Two coupled potential curves

(a) A particle on the line with two internal states has H = −d²/dx² + [[V₁, C], [C, V₂]] (ħ²/2m = 1), with V₁ = x² + 4x, V₂ = 4x² − x + 1 and C = 5. Enclose its lowest energy E₀.
(b) As in (a), with V₂ = 4x² − x + 4.

Bounds are rounded outwards (lower ones down, upper ones up). Gaps and percentages come from the rounded numbers as printed.

(a) Each channel obeys −d²/dx² ≥ W′ − W² with a W of its own. So with Uᵢ = Vᵢ + Wᵢ′ − Wᵢ², H ≥ E if U₁ > E and (U₁ − E)(U₂ − E) ≥ C² everywhere.

The uncoupled oscillators' W₁ = x + 2 and W₂ = 2x − 1/4 give the constants −3 and 47/16, so E₀ ≥ −1/32 − √((95/32)² + 25) > −5.847.

Take W₁ = W₂ = 2x/3 + 5/6, and E = −14/3. Then
  U₁ − E = 5x²/9 + 26x/9 + 167/36 = (5/9)(x + 13/5)² + 53/60
  U₂ − E = 32x²/9 − 19x/9 + 203/36
  (U₁ − E)(U₂ − E) − C² = 160x⁴/81 + 737x³/81 + 487x²/36 + 2105x/324 + 1501/1296 = (160/81)(x² + 737x/320 + 7/10)² + (1639/5760)(x + 368/1639)² + 13841/78672
so E₀ ≥ −14/3 > −4.667.

Take W₁ = 3x/4 + 9/8 and W₂ = 5x/4 + 11/16, and E = −55/12. Then
  U₁ − E = 7x²/16 + 37x/16 + 781/192 = (7/16)(x + 37/14)² + 85/84
  U₂ − E = 39x²/16 − 87x/32 + 4885/768
  (U₁ − E)(U₂ − E) − C² = 273x⁴/256 + 2277x³/512 + 78775x²/12288 + 44851x/12288 + 128785/147456 = (x + 1/2)²[(273/256)(x + 577/364)² + 11147/139776] + (1/256)(x + 93/16)² + 30415/589824
so E₀ ≥ −55/12 > −4.584.

Upper bound. Put exp(−a(x − bᵢ)²/2) in channel i, with overlap exp(−a(b₁ − b₂)²/4). For a = 1, b₁ = −7/5 and b₂ = −4/5, the channels' energies are 1/2 + 1/2 − 91/25 = −66/25 and 1/2 + 2 + 109/25 = 343/50, and their coupling is 5e^(−9/100). So E₀ ≤ 211/100 − √((19/4)² + 25e^(−9/50)) < −4.481.

So −4.584 ≤ E₀ ≤ −4.481, a gap of 14% of the height above the lower adiabatic curve's minimum (0.756). Numerically (uncertified) E₀ ≈ −4.5005. On the same scale the lower bounds −5.847, −4.667 and −4.584 miss it by 178%, 22% and 11%, and the upper by 2.6%.

(b) The uncoupled oscillators' W₁ = x + 2 and W₂ = 2x − 1/4 give the constants −3 and 95/16, so E₀ ≥ 47/32 − √((143/32)² + 25) > −5.2372.

Take W₁ = W₂ = 4x/5 + 19/15, and E = −64/15. Then
  U₁ − E = 9x²/25 + 148x/75 + 779/225 = (9/25)(x + 74/27)² + 307/405
  U₂ − E = 84x²/25 − 227x/75 + 1679/225
  (U₁ − E)(U₂ − E) − C² = 756x⁴/625 + 3463x³/625 + 46951x²/5625 + 71659x/16875 + 42316/50625 = (756/625)(x² + 3463x/1512 + 2/3)² + (139129/543600)(x + 1208/1119)² + 75877x²/570780
so E₀ ≥ −64/15 > −4.2667.

For a = 7/8, b₁ = −13/8 and b₂ = −1, the channels' energies are 7/16 + 4/7 − 247/64 = −1277/448 and 7/16 + 16/7 + 9 = 1313/112, and their coupling is 5e^(−175/2048). So E₀ ≤ 3975/896 − √((6529/896)² + 25e^(−175/1024)) < −4.1758.

So −4.2667 ≤ E₀ ≤ −4.1758, a gap of 11% of the height above the lower adiabatic curve's minimum (0.858). Numerically (uncertified) E₀ ≈ −4.17954. On the same scale the lower bounds −5.2372 and −4.2667 miss it by 123% and 10%, and the upper by 0.44%.